A biaxial molecular magnet of spin 6 in a field along its hard axis: bounds from sums of squares

A giant spin has the anisotropy D S_z² + E′(S_x² − S_y²), with D = −1 and E′ = 0.3, so that z is its easy axis and x its hard one. The Zeeman field is (30, 0, 0). On the 13 states of S = 6, with [S_x, S_y] = iS_z,
H = 0.3 S_x² − 0.3 S_y² − S_z² − 30 S_x.
Bound the lowest eigenvalue E.

Bounds are rounded outwards (lower ones down, upper ones up). Gaps and percentages come from the printed numbers, unless stated otherwise.

A coherent state along the unit vector n has ⟨S_x²⟩ = 33 n_x² + 3, so ⟨H⟩ = 9.9 n_x² − 9.9 n_y² − 33 n_z² − 180 n_x − 3. At n = (1, 0, 0), E ≤ −173.100. At the unrounded minimum the curvatures of ⟨H⟩/S are 15.70 and 23.40, so harmonic fluctuations would lower its −173.1000 by (√23.40 − √15.70)²/4, to −173.2914 (uncertified). With m the projection on the unrounded best n, the states m = 5 and 4 lie 19.6 and 41.0 above m = 6, and |⟨6|H|4⟩| ≈ 2.84. Mixing m ≥ 4 gives E ≤ −173.2962 and m ≥ 2 gives E ≤ −173.2980.

Berezin–Lieb. H is an integral over coherent-state projectors, which resolve the identity, of a function found by S_x → 7 n_x and S_x² → 7·7.5 n_x² − 3.5. So E is at least that function's minimum on the sphere. The function is 15.75 n_x² − 15.75 n_y² − 52.5 n_z² − 210 n_x + 3.5. Adding 89.25 (n² − 1) and completing squares, E ≥ 3.5 − 89.25 − 105²/105 ≥ −190.750.

Real squares. Adding 2.01 times the Casimir S_x² + S_y² + S_z² = 42 gives H + 84.42 = 2.31 S_x² + 1.71 S_y² + 1.01 S_z² − 30 S_x. Completing each square, E ≥ −84.42 − 15²/2.31 ≥ −181.823. Equality would need the sharp values S_x ≈ 6.49, S_y = 0 and S_z = 0, against ΔS_y ΔS_z ≥ |⟨S_x⟩|/2 ≈ 3.245.

Complex squares are positive too, and bring in the commutators:
A = 2.3893 S_x − 14.302, A†A = 5.70875449 S_x² − 68.3435372 S_x + 204.547204,
B = 1.0893 S_z − 1.396 iS_y, B†B = 1.948816 S_y² + 1.18657449 S_z² − 1.5206628 S_x.
With 2.0893 times the Casimir,
H + 87.7506 = 2.3893 S_x² + 1.7893 S_y² + 1.0893 S_z² − 30 S_x = A†A/2.3893 + B†B/1.0893 + r S_y² − 14.302²/2.3893,
where r = 1.7893 − 1.396²/1.0893 ≈ 0.00025 > 0. So E ≥ −87.7506 − 14.302²/2.3893 ≥ −173.361.

Diagonalization gives E ≤ −173.298024, which is about 0.198 below the best coherent state's −173.1000. Gaps are shares of that 0.198. The ground state's unrounded moments give ⟨A†A/2.3893⟩ ≈ 0.047, ⟨B†B/1.0893⟩ ≈ 0.015 and ⟨r S_y²⟩ ≈ 0.00061. The harmonic estimate is too high by 3.3%. The best sums of squares of polynomials of degree d in the spin give these bounds, beside the (uncertified) moments of their dual solutions. Each row has its own certificate, which isn't printed, so d = 1 can beat the rounded squares above.
d | operators | E ≥ | gap | ⟨S_x²⟩ | ⟨S_y²⟩ | ⟨S_z²⟩ | ⟨S_x⟩ | time
1 | 4 | −173.359703 | 31% | 35.83 | 2.34 | 3.84 | 5.99 | 30 ms
2 | 9 | −173.298025 | 0.00051% | 35.90 | 2.48 | 3.62 | 5.99 | 70 ms
exact | – | −173.298025 | – | 35.90 | 2.48 | 3.62 | 5.99 | –

For other spins, with the linear terms multiplied by S/6, the energy, that scale and each method's gap are below. The row S = 6 uses the figures above, and the others unrounded ones.
S | E ≤ | scale | Berezin–Lieb | real squares | d = 1 | d = 2
3 | −44.332 | 0.0820 | 10078% | 4912% | 70% | ≤0.01%
6 | −173.298 | 0.198 | 8814% | 4306% | 31% | 0.00051%
12 | −685.035 | 0.436 | 8220% | 4031% | 15% | ≤0.01%
24 | −2723.714 | 0.915 | 7930% | 3900% | 7.2% | ≤0.01%